Overlapping pair projectors on a tree of eight sites

Each site has d states, and Pᵢⱼ projects two sites on the pair state (i,j) = Σₖ|kk⟩/√d. Enclose the lowest eigenvalue E₀ of
  (a) H = −4P₁₂ − P₂₃ − P₃₄ − P₃₅ − 4P₄₆ − P₅₇ − P₅₈, with d = 3
  (b) H = −2P₁₂ − 3P₂₃ − 3P₃₄ − P₃₅ − 2P₄₆ − P₅₇ − P₅₈, with d = 3
  (c) H = −3P₁₂ − 3P₂₃ − 3P₃₄ − 3P₃₅ − 3P₄₆ − 2P₅₇ − 2P₅₈, with d = 5

Bounds, including intermediate ones, are rounded outwards (lower ones down, upper ones up). Percentages come from the rounded numbers as printed.

(a) Giving each term its own lowest eigenvalue, E₀ ≥ −13. Two projectors that share a site obey PP′P = P/d², so their ranges overlap by 1/d. Divide each bond's coupling into weights w for its two ends. Around one site, Σ wP is then at most the top eigenvalue of the Gram matrix with diagonal w and other entries √(ww′)/d. That matrix is diagonal plus rank one, so a number λ, no less than any w, is at least that eigenvalue if Σ w/(dλ − (d − 1)w) ≤ 1. Split −H into the left sides of
  4P₁₂ + P₂₃ ≤ 4.15, as 4/4.45 + 1/10.45 ≤ 0.9946
  P₃₄ + 4P₄₆ ≤ 4.15, as 1/10.45 + 4/4.45 ≤ 0.9946
  P₃₅ + P₅₇ + P₅₈ ≤ 5/3, as 1/3 + 1/3 + 1/3 = 1
So E₀ ≥ −299/30 ≥ −9.9667.

For an upper bound, take a + b + c with a = (1,2)(3,5)(4,6)(7,8), b = (1,2)(3,7)(4,6)(5,8), c = (1,2)(3,8)(4,6)(5,7). Two such products, drawn together, form loops, and overlap by d^(loops − pairs). Pᵢⱼ multiplies that by 1 if i and j are an odd number of steps apart on a loop, by 1/d if an even number, and by 1/d² if on different loops. So
  ⟨a|H|a⟩ = −(9 + 4/9) = −85/9
  ⟨a|b⟩ = 1/3, ⟨a|H|b⟩ = −(1/3)(10 + 1/3 + 2/9) = −95/27
  ⟨a|c⟩ = 1/3, ⟨a|H|c⟩ = −(1/3)(10 + 1/3 + 2/9) = −95/27
  ⟨b|H|b⟩ = −(9 + 4/9) = −85/9
  ⟨b|c⟩ = 1/3, ⟨b|H|c⟩ = −(1/3)(10 + 1/3 + 2/9) = −95/27
  ⟨c|H|c⟩ = −(9 + 4/9) = −85/9
and ⟨H⟩ = [−85/9 + 2·(−95/27) + 2·(−95/27) − 85/9 + 2·(−95/27) − 85/9]/[1 + 2·(1/3) + 2·(1/3) + 1 + 2·(1/3) + 1] = −89/9 ≤ −9.8888.

Hence −9.9667 ≤ E₀ ≤ −9.8888, a gap of 0.92% of the trial energy's depth below the spectrum's mean (at −13/9). Numerically (uncertified) E₀ ≈ −9.9425, so the upper bound has 69% of the slack.

(b) Term by term, E₀ ≥ −13. Split −H into the left sides of
  2P₁₂ + 2P₂₃ ≤ 8/3, as 2/4 + 2/4 = 1
  P₂₃ + P₃₄ + (1/2)P₃₅ ≤ 1.46, as 1/2.38 + 1/2.38 + 0.5/3.38 ≤ 0.9883
  2P₃₄ + 2P₄₆ ≤ 8/3, as 2/4 + 2/4 = 1
  (1/2)P₃₅ + P₅₇ + P₅₈ ≤ 1.46, as 0.5/3.38 + 1/2.38 + 1/2.38 ≤ 0.9883
So E₀ ≥ −619/75 ≥ −8.2534.

For an upper bound, take 2a + 2b + c with a = (1,2)(3,4)(5,7)(6,8), b = (1,8)(2,3)(4,6)(5,7), c = (1,2)(3,8)(4,6)(5,7). So
  ⟨a|H|a⟩ = −(6 + 7/9) = −61/9
  ⟨a|b⟩ = 1/9, ⟨a|H|b⟩ = −(1/9)(11 + 2/9) = −101/81
  ⟨a|c⟩ = 1/3, ⟨a|H|c⟩ = −(1/3)(8 + 5/9) = −77/27
  ⟨b|H|b⟩ = −(6 + 7/9) = −61/9
  ⟨b|c⟩ = 1/3, ⟨b|H|c⟩ = −(1/3)(8 + 5/9) = −77/27
  ⟨c|H|c⟩ = −(5 + 8/9) = −53/9
and ⟨H⟩ = [4·(−61/9) + 8·(−101/81) + 4·(−77/27) + 4·(−61/9) + 4·(−77/27) − 53/9]/[4 + 8·(1/9) + 4·(1/3) + 4 + 4·(1/3) + 1] = −7525/1017 ≤ −7.3992.

Hence −8.2534 ≤ E₀ ≤ −7.3992, a gap of 14% of the trial energy's depth below the spectrum's mean (at −13/9). Numerically E₀ ≈ −7.7964, so the lower bound has 54% of the slack.

(c) Term by term, E₀ ≥ −19. Split −H into the left sides of
  3P₁₂ + 3P₂₃ ≤ 3.6, as 3/6 + 3/6 = 1
  3P₃₄ + 3P₄₆ ≤ 3.6, as 3/6 + 3/6 = 1
  3P₃₅ + 2P₅₇ + 2P₅₈ ≤ 3.46, as 3/5.3 + 2/9.3 + 2/9.3 ≤ 0.9962
So E₀ ≥ −10.66.

For an upper bound, take 3a + b + c with a = (1,2)(3,5)(4,6)(7,8), b = (1,2)(3,7)(4,6)(5,8), c = (1,2)(3,8)(4,6)(5,7). So
  ⟨a|H|a⟩ = −(9 + 10/25) = −47/5
  ⟨a|b⟩ = 1/5, ⟨a|H|b⟩ = −(1/5)(11 + 2/5 + 6/25) = −291/125
  ⟨a|c⟩ = 1/5, ⟨a|H|c⟩ = −(1/5)(11 + 2/5 + 6/25) = −291/125
  ⟨b|H|b⟩ = −(8 + 11/25) = −211/25
  ⟨b|c⟩ = 1/5, ⟨b|H|c⟩ = −(1/5)(10 + 3/5 + 6/25) = −271/125
  ⟨c|H|c⟩ = −(8 + 11/25) = −211/25
and ⟨H⟩ = [9·(−47/5) + 6·(−291/125) + 6·(−291/125) − 211/25 + 2·(−271/125) − 211/25]/[9 + 6·(1/5) + 6·(1/5) + 1 + 2·(1/5) + 1] = −5573/575 ≤ −9.6921.

Hence −10.66 ≤ E₀ ≤ −9.6921, a gap of 11% of the trial energy's depth below the spectrum's mean (at −19/25).